Replacing the long-range repulsion in an acyclic C₁₂H₁₄ non-Kekulé diradical by a short-range lower bound

The molecule is C₁₂H₁₄, with the SMILES [CH2]C(C=C)=CC(=C)C([CH2])=CC=C. Its 12 carbons, numbered in that order, have one π orbital each, and the 11 bonds are 1–2–3–4, 5–6–7, 8–9, 10–11–12, 2–5, 6–8 and 8–10. The Hamiltonian is H = −t Σ hᵢⱼ + U Σ nᵢ↑nᵢ↓ + Σ Vᵢⱼ(nᵢ − 1)(nⱼ − 1), where hᵢⱼ = Σσ (c†ᵢσ cⱼσ + h.c.) hops along a bond. Here t = 2.4 eV and U = 11.26 eV. The geometry is idealized as flat, with bonds of 1.4 Å and 120° angles; 5–2–3–4, 3–2–5–6, 2–5–6–8, 5–6–8–10, 6–8–10–11 and 8–10–11–12 are trans. The last sum has each pair of atoms once. At r Å apart, Vᵢⱼ is Ohno's form U/√(1 + (Ur/14.4)²) rounded to 0.01 eV, which at the shortest distances gives 7.59 eV at 1.40 Å, 5.25 eV at 2.425 Å and 4.68 eV at 2.80 Å.

E₀ is the lowest energy of this finite Pariser–Parr–Pople model with 12 π electrons. How much of the repulsion can a short-range model keep, while staying below it as an operator?

Bounds are rounded outwards (lower ones down, upper ones up), and the uniform repulsion W is rounded down. Errors come from the printed numbers.

Up to one-body terms the repulsion is ½Σᵢⱼ Vᵢⱼnᵢnⱼ, with Vᵢᵢ = U. Some of its rows are:
atom 1: 11.26, 7.59, 5.25, 4.68, 5.25, 4.68, 5.25, 3.28, 2.77, 2.77, 2.20, 1.92
atom 2: 7.59, 11.26, 7.59, 5.25, 7.59, 5.25, 4.68, 3.67, 3.28, 2.87, 2.31, 1.95
atom 3: 5.25, 7.59, 11.26, 7.59, 5.25, 3.67, 3.28, 2.87, 2.77, 2.31, 1.95, 1.67
atom 4: 4.68, 5.25, 7.59, 11.26, 3.67, 2.87, 2.77, 2.31, 2.20, 1.95, 1.67, 1.47
atom 5: 5.25, 7.59, 5.25, 3.67, 11.26, 7.59, 5.25, 5.25, 4.68, 3.67, 2.87, 2.31
atom 6: 4.68, 5.25, 3.67, 2.87, 7.59, 11.26, 7.59, 7.59, 5.25, 5.25, 3.67, 2.87

Put xᵢ = nᵢ − 1, so that Σxᵢ = 0; all eigenvalues below are on such neutral vectors. If V − W is positive semidefinite on them, dropping ½x·(V − W)x can only lower the energy. This is Onsager's argument, and it leaves the repulsion W and a one-body potential. The simpler model's ground state, tried in the full H, also gives an upper bound. A uniform on-site W can be as large as V's least eigenvalue, 1.778 eV, whose charge pattern is (0.09, −0.28, 0.11, −0.05, 0.35, −0.55, 0.20, 0.53, −0.22, −0.29, 0.14, −0.04). With W = 1.77 eV, the dropped term's mean in H's numerical ground state is spread over V's eigenvectors as follows.

eigenvalue v | ⟨x²⟩ along it | ½(v − 1.77)⟨x²⟩
1.778 | 0.6593 | 0.003
2.098 | 0.6354 | 0.104
2.629 | 0.5687 | 0.244
3.349 | 0.5222 | 0.412
3.768 | 0.5049 | 0.504
5.328 | 0.3216 | 0.572
6.044 | 0.2307 | 0.493
6.971 | 0.2326 | 0.605
9.099 | 0.1304 | 0.478
13.621 | 0.0803 | 0.476
22.246 | 0.0251 | 0.257

A small semidefinite program then chooses, for each of three ranges, a W that is positive semidefinite on neutral vectors and makes that mean nearly least, and V − W ⪰ 0 is checked exactly after rounding. The longest-ranged W is not shown. The table has each entry where some W isn't 0.

atom or pair | V | W on-site | W up to one bond
1 | 11.26 | 3.89 | 5.13
2 | 11.26 | 0.74 | 4.31
3 | 11.26 | 2.05 | 4.58
4 | 11.26 | 3.73 | 5.55
5 | 11.26 | 2.46 | 3.44
6 | 11.26 | 1.34 | 3.16
7 | 11.26 | 3.16 | 4.28
8 | 11.26 | 0.05 | 3.59
9 | 11.26 | 4.94 | 5.76
10 | 11.26 | 3.45 | 3.92
11 | 11.26 | 0.30 | 4.28
12 | 11.26 | 6.07 | 6.51
1–2 | 7.59 | 0 | 1.67
2–3 | 7.59 | 0 | 1.31
2–5 | 7.59 | 0 | 1.13
3–4 | 7.59 | 0 | 1.79
5–6 | 7.59 | 0 | 0.84
6–7 | 7.59 | 0 | 0.94
6–8 | 7.59 | 0 | 0.75
8–9 | 7.59 | 0 | 1.38
8–10 | 7.59 | 0 | 1.09
10–11 | 7.59 | 0 | 0.84
11–12 | 7.59 | 0 | 2.04

Each interacting model's energy is certified by Barta's inequality in Lieb's cone of spin-reflection-positive states, in about 8.8 s. The best determinant found, which breaks spin symmetry with |n↑ − n↓| up to 0.61, gives −21.832 eV, which is 1.451 eV above the last row's upper bound. Errors are measured from that bound, as shares of this correlation energy.

W | largest eigenvalue of V − W | dropped term's mean in H's state | Σ⟨nᵢ↑nᵢ↓⟩ in the simpler model | E₀ ≥ | E₀ ≤ | lower bound's error
none (Hartree) | 22.25 | 7.610 | degenerate | −32.900 | – | 663%
uniform on-site | 20.48 | 4.148 | 2.44 | −28.232 | −22.245 | 341%
on-site | 19.83 | 2.887 | 2.22 | −26.645 | −22.676 | 232%
up to one bond | 15.13 | 1.402 | 2.09 | −24.815 | −23.130 | 106%
up to two bonds | 11.61 | 0.767 | 2.04 | −24.105 | −23.220 | 57%
all of V | 0.00 | 0.000 | 1.96 | −23.284 | −23.283 | –

Cutting V off in the fluctuations x, while keeping the one-body potential, isn't safe. Taking U alone or U and the bonds' Vᵢⱼ as W leaves least eigenvalues of −9.48 and −11.36 eV in V − W, and gives energies of about −13.404 and −27.208 eV, the first of which is above E₀.